Delsarte–Yudin and Cohn–Woo three-point bounds for 14 axes on ℝP² with the Riesz repulsion 1/r⁵

N = 14 undirected axes in ℝ³ act as classical particles. Two at an angle θ have the distance r = sin θ. The energy E sums 1/r⁵ over all 91 pairs, and E₀ is its minimum.

Bounds are rounded outwards (lower ones down, upper ones up). The percentages that pairs and triples leave or close come from the printed bounds, and shares of the slack are rounded so that they add up.

With t = cos²θ, a pair has f(t) = 1/(1 − t)^(5/2). The zonal polynomials of ℝP² are P₁ = (3t − 1)/2, P₂ = (35t² − 30t + 3)/8, P₃ = (231t³ − 315t² + 105t − 5)/16, P₄ = (6435t⁴ − 12012t³ + 6930t² − 1260t + 35)/128, … By the addition theorem, each structure factor S_k = 1 + (1/7) Σ_pairs P_k(t) is a sum of squares. For h = Σ c_k P_k,
E = 98 c₀ − 7 h(1) + Σ_pairs (f − h) + 7 Σ_(k≥1) c_k S_k,
so E₀ ≥ 98 c₀ − 7 h(1) if h ≤ f and c₁, c₂, … ≥ 0.

Where should h touch f? The uniform moments are ⟨t^j⟩ = 1/3, 1/5, 1/7, 1/9, … If S₁ to S_m vanished, a particle's 13 partners would have Σ t^j = 14⟨t^j⟩ − 1 = 11/3, 9/5, 1, 5/9, … up to j = m. Rule m, the Gauss or Radau quadrature for these sums, puts w partners at each root t of a polynomial. As f's derivatives are nonnegative, its Hermite interpolant there is an h ≤ f. Each has c_k ≥ 0, and proves E₀ ≥ 7 Σ w f. The last column is the rule's own 1 + Σ w P_(m+1)(t), which no real configuration can make negative. All entries are calculated from the unrounded t and w.
m | polynomial | t (w) | f(t) | lower bound | S_(m+1)
1 | 39t − 11 | 11/39 (13) | 2.290 | 208 | −3.4
2 | t(55t − 27) | 0 (5.53), 0.491 (7.47) | 1.000, 5.408 | 321.4 | −1.7
3 | 70t² − 45t + 3 | 0.076 (7.54), 0.567 (5.46) | 1.217, 8.120 | 374.5 | 0.51
At m = 4, the rule has a root outside (0, 1). Rule 3 has S₅ = 4.3, S₆ = −1.1, S₇ = 0.62, S₈ = 0.90, S₉ = 1.6. Imposing S_k ≥ 0 up to k = 16 gives 378.9.

For an explicit h of degree 3, round the nodes to 0.1, 0.1, 0.55, 0.55 (doubled where h is tangent). Calculated unrounded and shown to 3 decimals, f's divided differences are
order 0: 1.301, 1.301, 7.362, 7.362
order 1: 3.615, 13.467, 40.897
order 2: 21.894, 60.956
order 3: 86.806
h = 1.301 + 3.615(t − 0.1) + 21.894(t − 0.1)² + 86.806(t − 0.1)²(t − 0.55)
= 0.681 + 9.653t − 43.21t² + 86.806t³
= 7.658 + 23.08 P₁ + 17.18 P₂ + 6.013 P₃.
Here f − h = (t − 0.1)²(t − 0.55)² f⁽⁴⁾(ξ)/24 ≥ 0, h(1) = 53.93 and E₀ ≥ 372.

Could real particles follow rule 3? Call its shells A, B. The polynomials ℓ_a = Σ ℓ_ak P_k that are 1 on shell a and 0 on the others are 0.4758 − 1.3557 P₁, 0.5242 + 1.3557 P₁. Sums of their products would be uniform averages, so a pair in shell c, at t, would carry 14 Σ ℓ_ak ℓ_bk P_k(t)/n_k − ℓ_a(1)δ_bc − ℓ_b(1)δ_ac triangles with the other sides a and b, where n_k = 1, 5 counts harmonics. The table uses the unrounded t and ℓ.
ab on c | Gram determinant (best signs) | count
AA on A | 0.815 | 2.939
AB on A | 0.395 | 3.602
BB on A | 0.102 | 1.857
AA on B | 0.395 | 4.975
AB on B | 0.102 | 2.566
BB on B | 0.153 | 1.893
The counts aren't all integers.

For three distinct particles x, y, z let u = x·y, v = x·z, p = y·z − uv and q = (1 − u²)(1 − v²). The zonal polynomials of the azimuths about x become Q₀ = 1, Q₁ = p, Q₂ = 2p² − q, Q₃ = 4p³ − 3pq, Q₄ = 8p⁴ − 8p²q + q², Q₅ = 16p⁵ − 20p³q + 5pq², … Averaged over triples, for i, j of the parity of k, M_k[i, j] = 12⟨u^i v^j Q_k⟩ + ⟨u^(i+j) (1 − u²)^k⟩ is positive semidefinite, by the same addition theorem, and the Gram determinant requires q ≥ p². A semidefinite program adds this up to total degree D, and interval arithmetic verifies its bound.
D | moments | nearest shells t (w) with w > 0.06, uncertified | lower bound | seconds
12 | 33 | 0.03 (3.2), 0.08 (2), 0.16 (2.6), 0.58 (5.2) | no gain | 0.7
16 | 63 | 0.02 (2.4), 0.1 (4.8), 0.26 (0.6), 0.56 (3.2), 0.6 (2) | 381.0 | 0.8
20 | 107 | …, 0.05 (4.2), 0.15 (2.7), 0.39 (0.5), 0.58 (4.6), 0.65 (0.2) | 384.82 | 4.1
24 | 168 | …, 0.11 (3.4), 0.27 (1), 0.5 (0.7), 0.59 (4.2), 0.65 (0.1) | 385.94 | 36

The best of 1000 numerical descents has, numerically, the point group C2h, 8 kinds of site and the Delaunay coordinations 5 (×6), 6 (×8), with t from 9×10⁻⁶ to 0.634. Its verified energy gives 385.94 ≤ E₀ ≤ 393.34. Pairs alone leave 3.7% of the upper bound. Triples close 0% of that at D = 12, 14.5% at D = 16, 41.0% at D = 20 and 48.8% at D = 24, leaving 1.9%.

At D = 20 the gain over pairs (uncertified) falls to 95% without M₀, 31% without M₁, 35% without M₂, 29% without M₃, 61% without M₄ and 64% without M₅. It stays above 95% without q ≥ p². These tests don't cover the other constraints. At D = 24, S₁ to S₇ are 0.0039, 0.0097, 0.0018, 0.87, 3.2, 0.23, 0.23 in the relaxed optimum and 0.0091, 0.0058, 0.042, 0.91, 2.9, 0.39, 0.30 in the trial. On the trial, the certificate's slack comes from penalized triangles (27%), M₄ (18%), M₁ (12%), M₅ (11%), M₃ (10%), M₂ (8%) and smaller terms (14%). No pair's slack can exceed the gap, so interval bounds on it show that a ground state has every r ≥ 0.4.